From DQG towards DQG+T1+T2, one inequality at a time: PbN at 2.5 Å, (7e, 7o)

The bond is stretched from 2.10 to 2.5 Å. H is the Coulomb Hamiltonian of 7 electrons in the 7 natural orbitals of a ²B₂ CASSCF/def2-SVP (core potential on Pb) solution, with 11 inner orbitals (6 a₁, 1 a₂, 2 b₁, 2 b₂) kept full. This finite model is defined by its integrals in double precision, and its lower bounds say nothing about the continuum.

Orbitals (C2v labels; main atomic weights):
1 (a₁): Pb 6sσ
2 (a₁): σ; N 2p 63%, Pb 6p 35%
3 (b₁): π; N 2p 54%, Pb 6p 46%
4 (b₂): N 2pπ
5 (b₁): π*; Pb 6p 54%, N 2p 46%
6 (a₁): σ*; Pb 6p 59%, N 2p 32%
7 (b₂): Pb 6pπ

The determinant Φ with occupations |2221000⟩ and unpaired spins up lies at −246.0265 hartree. E is H's lowest doublet eigenvalue, in millihartree (mEh) from there, and −E will be called the correlation energy. Starting from the DQG lower bound, how much does each short violated inequality of type T1 or T2 buy?

Energy bounds are rounded outwards (lower ones down, upper ones up). The gaps and percentages that follow come from the printed numbers.

⟨H⟩ is linear in the one- and two-electron density matrices (the moments), so its minimum under conditions that every state obeys is a lower bound, here certified in interval arithmetic. The minimizing moments are called the optimum. With annihilators a, occupations n = a†a and their total N, ⟨B†B⟩ ≥ 0 for any linear combination B of monomials aa (D), a†a† (Q) or a†a (G). For aaa (T1) or a†aa (T2), the three-electron terms cancel in ⟨B†B + BB†⟩ ≥ 0. With S_z = S = 1/2, the sum rules are ⟨X(N↑ − 4)⟩ = ⟨X(N↓ − 3)⟩ = ⟨XS₊⟩ = 0 for X = 1 or a†a.

Full CI (196 ²B₂ functions) gives a state Ψ with the leading weights |2221000⟩ 0.617, |2201200⟩ 0.141, |2211100⟩ 0.116, |2111110⟩ 0.034, |2021020⟩ 0.026, |2121010⟩ 0.016 and occupations 1.977, 1.837, 1.506, 0.992, 0.494, 0.163, 0.032. Ψ proves E ≤ −170.812 and is numerically exact, so a lower bound's gap to that is its own slack. DQG gives E ≥ −186.54, a gap of 9.2% of the correlation energy, and DQG+T1+T2 gives E ≥ −172.492 (0.98%, in 3.5 s). Each step below finds a few monomials that expose a violation in the last optimum, imposes the condition on all their combinations (a small block of its matrix), and minimizes again. Progress is given as a share of the way from DQG to DQG+T1+T2. Moments are uncertified, and those of the DQG optimum include the occupations 1.958, 1.813, 1.513, 1.015, 0.468, 0.169, 0.063.

Step 1. The optimum violates T1 on orbitals 4 [N 2pπ] and 7 [Pb 6pπ]. For B = a₇↑a₄↓a₄↑ (braces are anticommutators), {B†, B} = n₄↑n₄↓n₇↑ + (1−n₄↑)(1−n₄↓)(1−n₇↑) = 1 − n₄↑ − n₄↓ − n₇↑ + n₄↑n₄↓ + n₄↑n₇↑ + n₄↓n₇↑ has the mean 0.001 in Ψ, but −0.011 in that optimum. Then E ≥ −186.43, up by 0.11, and 0.8% of the way.

Step 2. The optimum violates T2 on orbitals 1 [Pb 6sσ], 2 [σ] and 7 [Pb 6pπ]. For B = a†₂↓a₇↓a₁↓, {B†, B} = n₁↓(1−n₂↓)n₇↓ + (1−n₁↓)n₂↓(1−n₇↓) = n₂↓ − n₁↓n₂↓ + n₁↓n₇↓ − n₂↓n₇↓ has the mean 0.002 in Ψ, but −0.008 in that optimum. Then E ≥ −186.39, up by 0.04, and 1.1% of the way.

Step 3. The optimum violates T1 on orbitals 2 [σ], 3 [π], 5 [π*] and 6 [σ*]. Take B₁ = a₆↓a₃↑a₂↑ and B₂ = a₅↑a₃↓a₃↑.
rounded mean of | Ψ | after step 2
{B₁†, B₁} = n₂↑n₃↑n₆↓ + (1−n₂↑)(1−n₃↑)(1−n₆↓) = 1 − n₂↑ − n₃↑ − n₆↓ + n₂↑n₃↑ + n₂↑n₆↓ + n₃↑n₆↓ | 0.008 | 0.003
{B₂†, B₂} = n₃↑n₃↓n₅↑ + (1−n₃↑)(1−n₃↓)(1−n₅↑) | 0.001 | 0.000
{B₁†, B₂} = −[n₃↑ + (1−n₃↑)]a†₂↑a†₆↓a₅↑a₃↓ = −a†₂↑a†₆↓a₅↑a₃↓ | 0.000 | 0.012
In the last column B₂ has a mean square of about zero, which by Cauchy–Schwarz leaves no room for such a cross term. For B = B₁ − B₂, ⟨B†B + BB†⟩ = 0.003 + 0.000 − 2×0.012 = −0.021, against 0.009 in Ψ. Then E ≥ −186.30, up by 0.09, and 1.7% of the way.

Step 4. The optimum violates T1 on orbitals 1 [Pb 6sσ], 2 [σ], 4 [N 2pπ], 6 [σ*] and 7 [Pb 6pπ]. Take B₁ = a₄↑a₂↓a₁↓ and B₂ = a₇↑a₆↓a₁↓.
rounded mean of | Ψ | after step 3
{B₁†, B₁} = n₁↓n₂↓n₄↑ + (1−n₁↓)(1−n₂↓)(1−n₄↑) = 1 − n₁↓ − n₂↓ − n₄↑ + n₁↓n₂↓ + n₁↓n₄↑ + n₂↓n₄↑ | 0.818 | 0.815
{B₂†, B₂} = n₁↓n₆↓n₇↑ + (1−n₁↓)(1−n₆↓)(1−n₇↑) | 0.004 | 0.000
{B₁†, B₂} = [n₁↓ + (1−n₁↓)]a†₂↓a†₄↑a₇↑a₆↓ = a†₂↓a†₄↑a₇↑a₆↓ | −0.048 | −0.082
In the last column B₂ has a mean square of about zero, which by Cauchy–Schwarz leaves no room for such a cross term. For B = B₁ + 7B₂, ⟨B†B + BB†⟩ = 0.815 + 49×0.000 − 14×0.082 = −0.333, against 0.342 in Ψ. Then E ≥ −186.25, up by 0.05, and 2.1% of the way.

Step 5. The optimum violates T1 on orbitals 1 [Pb 6sσ], 2 [σ] and 6 [σ*]. Take B₁ = a₆↓a₂↓a₂↑ and B₂ = a₆↓a₂↓a₁↑.
rounded mean of | Ψ | after step 4
{B₁†, B₁} = n₂↑n₂↓n₆↓ + (1−n₂↑)(1−n₂↓)(1−n₆↓) = 1 − n₂↑ − n₂↓ − n₆↓ + n₂↑n₂↓ + n₂↑n₆↓ + n₂↓n₆↓ | 0.002 | 0.000
{B₂†, B₂} = n₁↑n₂↓n₆↓ + (1−n₁↑)(1−n₂↓)(1−n₆↓) | 0.009 | −0.002
{B₁†, B₂} = [n₂↓n₆↓ − (1−n₂↓)(1−n₆↓)]a†₂↑a₁↑ = −(1 − n₂↓ − n₆↓)a†₂↑a₁↑ | 0.001 | 0.007
The last column's −0.002 for B₂ is already impossible, and the cross term makes it worse. For B = B₁ − B₂, ⟨B†B + BB†⟩ = 0.000 − 0.002 − 2×0.007 = −0.016, against 0.009 in Ψ. Then E ≥ −186.12, up by 0.13, and 3.0% of the way.

Step 6. The optimum violates T1 on orbitals 1 [Pb 6sσ], 4 [N 2pπ] and 7 [Pb 6pπ]. For B = a₇↓a₄↓a₁↓, {B†, B} = n₁↓n₄↓n₇↓ + (1−n₁↓)(1−n₄↓)(1−n₇↓) = 1 − n₁↓ − n₄↓ − n₇↓ + n₁↓n₄↓ + n₁↓n₇↓ + n₄↓n₇↓ has the mean 0.001 in Ψ, but −0.007 in that optimum. Then E ≥ −186.06, up by 0.06, and 3.4% of the way.

Step 7. The optimum violates T1 on orbitals 2 [σ], 3 [π], 5 [π*] and 6 [σ*]. Take B₁ = a₅↑a₂↓a₂↑ and B₂ = a₆↑a₃↓a₂↑.
rounded mean of | Ψ | after step 6
{B₁†, B₁} = n₂↑n₂↓n₅↑ + (1−n₂↑)(1−n₂↓)(1−n₅↑) = 1 − n₂↑ − n₂↓ − n₅↑ + n₂↑n₂↓ + n₂↑n₅↑ + n₂↓n₅↑ | 0.267 | 0.272
{B₂†, B₂} = n₂↑n₃↓n₆↑ + (1−n₂↑)(1−n₃↓)(1−n₆↑) | 0.027 | 0.007
{B₁†, B₂} = [n₂↑ + (1−n₂↑)]a†₂↓a†₅↑a₆↑a₃↓ = a†₂↓a†₅↑a₆↑a₃↓ | 0.076 | 0.060
In the last column the cross term's size exceeds the Cauchy–Schwarz limit √(0.272×0.007) = 0.044. For B = B₁ − 4B₂, ⟨B†B + BB†⟩ = 0.272 + 16×0.007 − 8×0.060 = −0.096, against 0.091 in Ψ. Then E ≥ −186.03, up by 0.03, and 3.6% of the way.

Step 8. The optimum violates T1 on orbitals 2 [σ], 4 [N 2pπ] and 6 [σ*]. Take B₁ = a₆↓a₆↑a₄↑ and B₂ = a₆↑a₄↓a₂↑.
rounded mean of | Ψ | after step 7
{B₁†, B₁} = n₄↑n₆↑n₆↓ + (1−n₄↑)(1−n₆↑)(1−n₆↓) = 1 − n₄↑ − n₆↑ − n₆↓ + n₄↑n₆↑ + n₄↑n₆↓ + n₆↑n₆↓ | 0.126 | 0.127
{B₂†, B₂} = n₂↑n₄↓n₆↑ + (1−n₂↑)(1−n₄↓)(1−n₆↑) | 0.024 | 0.008
{B₁†, B₂} = −[n₆↑ + (1−n₆↑)]a†₄↑a†₆↓a₄↓a₂↑ = −a†₄↑a†₆↓a₄↓a₂↑ | −0.049 | −0.046
In the last column the cross term's size exceeds the Cauchy–Schwarz limit √(0.127×0.008) = 0.032. For B = B₁ + 2B₂, ⟨B†B + BB†⟩ = 0.127 + 4×0.008 − 4×0.046 = −0.025, against 0.026 in Ψ. Then E ≥ −185.99, up by 0.04, and 3.9% of the way.

Some later steps, taken in the same way:
step | type | the block's lowest eigenvalue | E ≥ | of the way | gap over −E
10 | T1 | −0.0052 | −185.93 | 4.3% | 8.9%
15 | T2 | −0.0066 | −185.73 | 5.8% | 8.7%
20 | T2 | −0.0028 | −185.63 | 6.5% | 8.7%
30 | T1 | −0.0031 | −185.45 | 7.8% | 8.6%
40 | T1 | −0.0028 | −185.09 | 10% | 8.4%

At step 10, withdrawing the block of step 1, 2, 3, 4, 5, 6, 7 or 8 would cost 0.07, 0.01, 0.11, 0.05, 0.11, 0.08, 0.07 or 0.06 mEh. After step 40, the whole matrices still have an eigenvalue of −0.020 in T1 and −0.032 in T2.